The order of the low levels of BeH₃⁵⁺ (line with spacings R, 3R/2 and R, R = 1.25 bohr)

Two electrons move in the continuum around fixed nuclei: H(1), Be, H(2) and H(3) lie on a line in that order, with spacings R, 3R/2 and R, where R = 1.25. In atomic units Ĥ = h₁ + h₂ + 1/r₁₂, with h = −∇²/2 − 1/r_H(1) − 4/r_Be − 1/r_H(2) − 1/r_H(3). Energies omit the nuclear repulsion, 1/1.25 + 4/1.25 + 4/1.875 + 1/3.125 + 4/3.125 + 1/4.375 ≈ 7.962. The point group is C∞v, of whose rotations about the z axis only multiples of 45° are used to sort the states. Levels are numbered 1¹Σ⁺, 2¹Σ⁺, … in each sector. How much of their order can be proved?

Bounds are rounded outwards (lower ones down, upper ones up). Gaps come from the printed numbers.

The states of h below −1.51 are counted by the eigenvalues above 1 of its Birman–Schwinger kernel. Expanding that in 1540 Sturmians, with a bound on the rest, shows that eigenvalue number 19 is at most 0.959, so there are only 18: 8×σ + 4×π + δ. Gaussian orbitals |i⟩ approximate those, and 7×σ + 3×π + δ more allow for correlation. Bounds on their residuals prove h ≥ Σ eᵢ|i⟩⟨i| − 1.51(1 − P), where P projects on all 33. These are the main ones used below, with their radius about the centre of charge, their mean inverse distance from each kind of centre (which shows where they sit) and their e:

orbital | √⟨r²⟩ | ⟨1/r_H(1)⟩ | ⟨1/r_Be⟩ | ⟨1/r_H(2)⟩ | ⟨1/r_H(3)⟩ | e
1σ | 0.693 | 0.80 | 4.00 | 0.53 | 0.32 | −9.657
2σ | 1.48 | 1.11 | 0.99 | 0.66 | 0.36 | −3.961
3σ | 1.59 | 0.77 | 0.97 | 0.82 | 0.44 | −3.700
1π | 1.35 | 0.66 | 1.07 | 0.49 | 0.31 | −3.447
4σ | 2.0 | 0.39 | 0.68 | 0.95 | 0.88 | −2.875
5σ | 2.3 | 0.66 | 0.58 | 0.56 | 0.51 | −2.250
2π | 2.1 | 0.47 | 0.55 | 0.60 | 0.43 | −2.238

Without repulsion a configuration has its bare energy, the sum of its e. A state with an electron outside P is only known to lie above −9.657 − 1.51 = −11.167, a ceiling on every bound from these orbitals. Bazley's projection restores part of the repulsion: by Cauchy–Schwarz, 1/r₁₂ is at least the operator that is (Q r₁₂ Q)⁻¹ on a set Q of configurations and 0 elsewhere, so that replacement lowers every level. Here Q holds all 1089 products, and the true Ĥ in the same space gives upper bounds (23 s). Each gap is relative to the level's distance below the one-electron ion at −9.655.

level | leading configuration (uncertified) | its bare energy | lower | upper | gap
1¹Σ⁺ | (1σ)² 98% | −9.657 − 9.657 = −19.314 | −17.148 | −16.955 | 2.6%
1³Σ⁺ | 1σ 2σ 77% | −9.657 − 3.961 = −13.618 | −12.818 | −12.808 | 0.32%
2¹Σ⁺ | 1σ 2σ 69% | −9.657 − 3.961 = −13.618 | −12.773 | −12.756 | 0.55%
2³Σ⁺ | 1σ 3σ 78% | −9.657 − 3.700 = −13.357 | −12.632 | −12.618 | 0.47%
3¹Σ⁺ | 1σ 3σ 67% | −9.657 − 3.700 = −13.357 | −12.524 | −12.480 | 1.6%
1³Π | 1σ 1π 96% | −9.657 − 3.447 = −13.104 | −12.217 | −12.201 | 0.63%
1¹Π | 1σ 1π 93% | −9.657 − 3.447 = −13.104 | −12.141 | −12.108 | 1.3%
3³Σ⁺ | 1σ 4σ 91% | −9.657 − 2.875 = −12.532 | −11.965 | −11.955 | 0.43%
4¹Σ⁺ | 1σ 4σ 83% | −9.657 − 2.875 = −12.532 | −11.904 | −11.877 | 1.2%
2³Π | 1σ 2π 96% | −9.657 − 2.238 = −11.895 | −11.394 | −11.367 | 1.6%
4³Σ⁺ | 1σ 5σ 92% | −9.657 − 2.250 = −11.907 | −11.393 | −11.370 | 1.3%
5¹Σ⁺ | 1σ 5σ 90% | −9.657 − 2.250 = −11.907 | −11.390 | −11.367 | 1.3%
2¹Π | 1σ 2π 95% | −9.657 − 2.238 = −11.895 | −11.387 | −11.358 | 1.7%

The same calculation puts every other level at −11.167 or above, so exactly 5·1 + 2·2 + 4·3 + 2·6 = 33 states lie lower, counting each level's spin and spatial degeneracy. The proved order is 1¹Σ⁺ < 1³Σ⁺ < 2¹Σ⁺ < 2³Σ⁺ < 3¹Σ⁺ < 1³Π < 1¹Π < 3³Σ⁺ < 4¹Σ⁺ < {2³Π, 4³Σ⁺, 5¹Σ⁺, 2¹Π}, with overlapping enclosures in braces.

Separate Temple–Lehmann bounds with correlated Gaussians narrow 1¹Σ⁺ to [−16.9666048, −16.9665813], 1³Σ⁺ to [−12.81187, −12.80940] and 1³Π to [−12.204315, −12.203720].

Where one configuration makes up at least half of both a triplet and a singlet of the same symmetry, the best of these enclosures test Hund's rule. The means are those of the pure configuration in each spin:

configuration | levels | ⟨r₁₂⟩ | ⟨1/r₁₂⟩ | singlet − triplet | lower level
1σ 2σ | 1³Σ⁺, 2¹Σ⁺ | 1.33, 1.27 | 0.898, 1.03 | [0.03640, 0.05587] | triplet
1σ 3σ | 2³Σ⁺, 3¹Σ⁺ | 1.58, 1.56 | 0.741, 0.901 | [0.094, 0.152] | triplet
1σ 1π | 1³Π, 1¹Π | 1.25, 1.18 | 0.960, 1.12 | [0.062720, 0.096315] | triplet
1σ 4σ | 3³Σ⁺, 4¹Σ⁺ | 2.21, 2.19 | 0.584, 0.664 | [0.051, 0.088] | triplet
1σ 2π | 2³Π, 2¹Π | 2.15, 2.15 | 0.545, 0.555 | [−0.020, 0.036] | undecided
1σ 5σ | 4³Σ⁺, 5¹Σ⁺ | 2.20, 2.20 | 0.567, 0.584 | [−0.020, 0.026] | undecided